Lowest level of a polyomino of 19 squares with free, repulsive and attractive walls

· · · A · ·
· B C D E ·
· F G H I J
K L M N O ·
· P Q R · ·
· · S · · ·

In the union of these 19 unit squares, a particle has the energy ∫|∇ψ|² + ∮αψ², so that ∂ψ/∂n + αψ = 0 on the boundary. Here α = −1.5 along the top of K and the left of A; α = 5 along the bottom of S and the bottom of J; and α = 0 (free, or Neumann) on every other wall. Bound the lowest eigenvalue λ, in the continuum, and decide its sign. How does λ respond to a change of one wall?

Bounds are rounded outwards (lower ones down, upper ones up). Gaps come from the printed numbers.

A constant ψ gives λ ≤ (5×2 − 1.5×2)/19 = 7/19. Along a straight run of squares, the energy per unit probability is at least the lowest level of an interval with the same length and end coefficients.

direction | runs | length | α at the ends | level ≥
along x | A | 1 | −1.5, 0 | −2.631
along x | BCDE | 4 | 0, 0 | 0
along x | FGHIJ, KLMNO | 5 | 0, 0 | 0
along x | PQR | 3 | 0, 0 | 0
along x | S | 1 | 0, 0 | 0
along y | ADHNR | 5 | 0, 0 | 0
along y | BFLP | 4 | 0, 0 | 0
along y | CGMQS | 5 | 0, 5 | 0.091
along y | EIO | 3 | 0, 0 | 0
along y | J | 1 | 0, 5 | 1.726
along y | K | 1 | −1.5, 0 | −2.631

No square's two runs are cheaper than A's, so slicing gives λ ≥ −2.631.

From above, try a piecewise bilinear ψ with these corner values:

 ·  ·  · 20  7  ·  ·
 ·  2  2  7  5  2  ·
 ·  2  2  2  2  1  0
20  7  2  1  1  0  0
 7  5  2  1  0  0  ·
 ·  2  1  1  0  ·  ·
 ·  ·  0  0  ·  ·  ·

Summed over A to S, ∫|∇ψ|² = (796 + 0 + 100 + 106 + 52 + 100 + 4 + 6 + 12 + 4 + 796 + 106 + 6 + 4 + 4 + 52 + 4 + 6 + 6)/6 = 1082/3 and ∫ψ² = (3790 + 144 + 424 + 628 + 250 + 424 + 112 + 84 + 42 + 4 + 3790 + 628 + 84 + 22 + 4 + 250 + 58 + 12 + 12)/36 = 5381/18. The integral of ψ² is 1178/3 where α = −1.5 and 0 where α = 5. So λ ≤ −4110/5381 ≤ −0.7637.

Hersch's method gives each shared edge its own number p, and adds p∫ψ² over that edge to the energy on one side and −p∫ψ² on the other, which changes nothing in total. Each square then separates into intervals with these Robin coefficients at their ends (α at walls), and λ is at least the lowest square's level. The table gives each interval's two coefficients and its ground state, with rounded constants and coordinates measured within the square, and adds up the exact levels, each rounded down.

square | x ends: ground state | y ends: ground state | level ≥
A | (−1.5, 0): cosh(1.62(1−x)) | (1.9, 0): cos(1.06(1−y)) | −2.631 + 1.126 = −1.505
B | (0, −0.6): cosh(0.861x) | (−0.6, 0): cosh(0.861(1−y)) | −0.742 − 0.742 = −1.484
C | (0.6, −1.3): cosh(1.37x + 0.47) | (0.6, 0): cos(0.705(1−y)) | −1.871 + 0.497 = −1.374
D | (1.3, 1.4): cos(1.48x − 0.72) | (1.1, −1.9): cosh(1.92y + 0.65) | 2.187 − 3.696 = −1.509
E | (−1.4, 0): cosh(1.54(1−x)) | (1.5, 0): cos(0.988(1−y)) | −2.360 + 0.976 = −1.384
F | (0, 0.7): cos(0.751x) | (−1.3, 0.6): cosh(1.37(1−y) + 0.47) | 0.563 − 1.871 = −1.308
G | (−0.7, 0.2): cosh(0.872(1−x) + 0.23) | (0.2, −0.6): cosh(0.772y + 0.26) | −0.761 − 0.597 = −1.358
H | (−0.2, 0.1): cosh(0.352(1−x) + 0.29) | (0.7, −1.1): cosh(1.15y + 0.70) | −0.125 − 1.334 = −1.459
I | (−0.1, 1.7): sin(0.955(1−x) + 0.51) | (0.8, −1.5): cosh(1.54y + 0.57) | 0.911 − 2.385 = −1.474
J | (−1.7, 0): cosh(1.80(1−x)) | (5, 0): cos(1.31(1−y)) | −3.227 + 1.726 = −1.501
K | (0, 1.9): cos(1.06x) | (0, −1.5): cosh(1.62y) | 1.126 − 2.631 = −1.505
L | (−1.9, 1.1): cosh(1.92(1−x) + 0.65) | (1.4, 1.3): cos(1.48y − 0.76) | −3.696 + 2.187 = −1.509
M | (−1.1, 0.7): cosh(1.15(1−x) + 0.70) | (0.1, −0.2): cosh(0.352y + 0.29) | −1.334 − 0.125 = −1.459
N | (−0.7, 0.3): cosh(0.836(1−x) + 0.38) | (0.3, −0.7): cosh(0.836y + 0.38) | −0.700 − 0.700 = −1.400
O | (−0.3, 0): cosh(0.577(1−x)) | (0, −0.8): cosh(1.03y) | −0.333 − 1.066 = −1.399
P | (0, 1.4): cos(0.967x) | (0, −1.4): cosh(1.54y) | 0.934 − 2.360 = −1.426
Q | (−1.4, 0.8): cosh(1.45(1−x) + 0.62) | (1.3, −0.1): cos(0.868y − 0.98) | −2.090 + 0.752 = −1.338
R | (−0.8, 0): cosh(1.03(1−x)) | (0, −0.3): cosh(0.577y) | −1.066 − 0.333 = −1.399
S | (0, 0): 1 | (5, −1.3): sinh(1.14y + 0.23) | −1.310

Hence λ ≥ −1.509, set by D and L. Subdividing tightens this. Each row below uses the optimal p on its grid for the lower bound, and Rayleigh–Ritz with piecewise biquadratic functions for the upper one. The best trial state's kinetic energy is 2.15. Graded parts grow as 1:3:5:… from both ends.

parts per side | numbers p | functions | lower | upper | gap/kinetic energy | time
1 | 26 | 101 | −1.498 | −1.317 | 8.4% | 20 ms
2 equal | 128 | 353 | −1.453 | −1.356 | 4.5% | 30 ms
4 graded | 560 | 1313 | −1.401 | −1.375 | 1.2% | 70 ms
8 graded | 2336 | 5057 | −1.3856 | −1.3788 | 0.32% | 0.3 s
16 graded | 9536 | 19841 | −1.3812 | −1.3793 | 0.088% | 1.5 s

The attraction pulls λ below zero, which the bilinear trial state is the first to prove.

With a single wall changed, the same two methods give these enclosures of λ, for seven of the 22 walls.

wall | α | lower | upper
top of K | −1.5 → 0 | −1.374 | −1.370
bottom of S | 5 → 0 | −1.383 | −1.379
bottom of J | 5 → 0 | −1.383 | −1.379
left of A | −1.5 → 0 | −1.374 | −1.370
right of J | 0 → ∞ | −1.383 | −1.379
right of O | 0 → ∞ | −1.383 | −1.379
bottom of O | 0 → ∞ | −1.383 | −1.379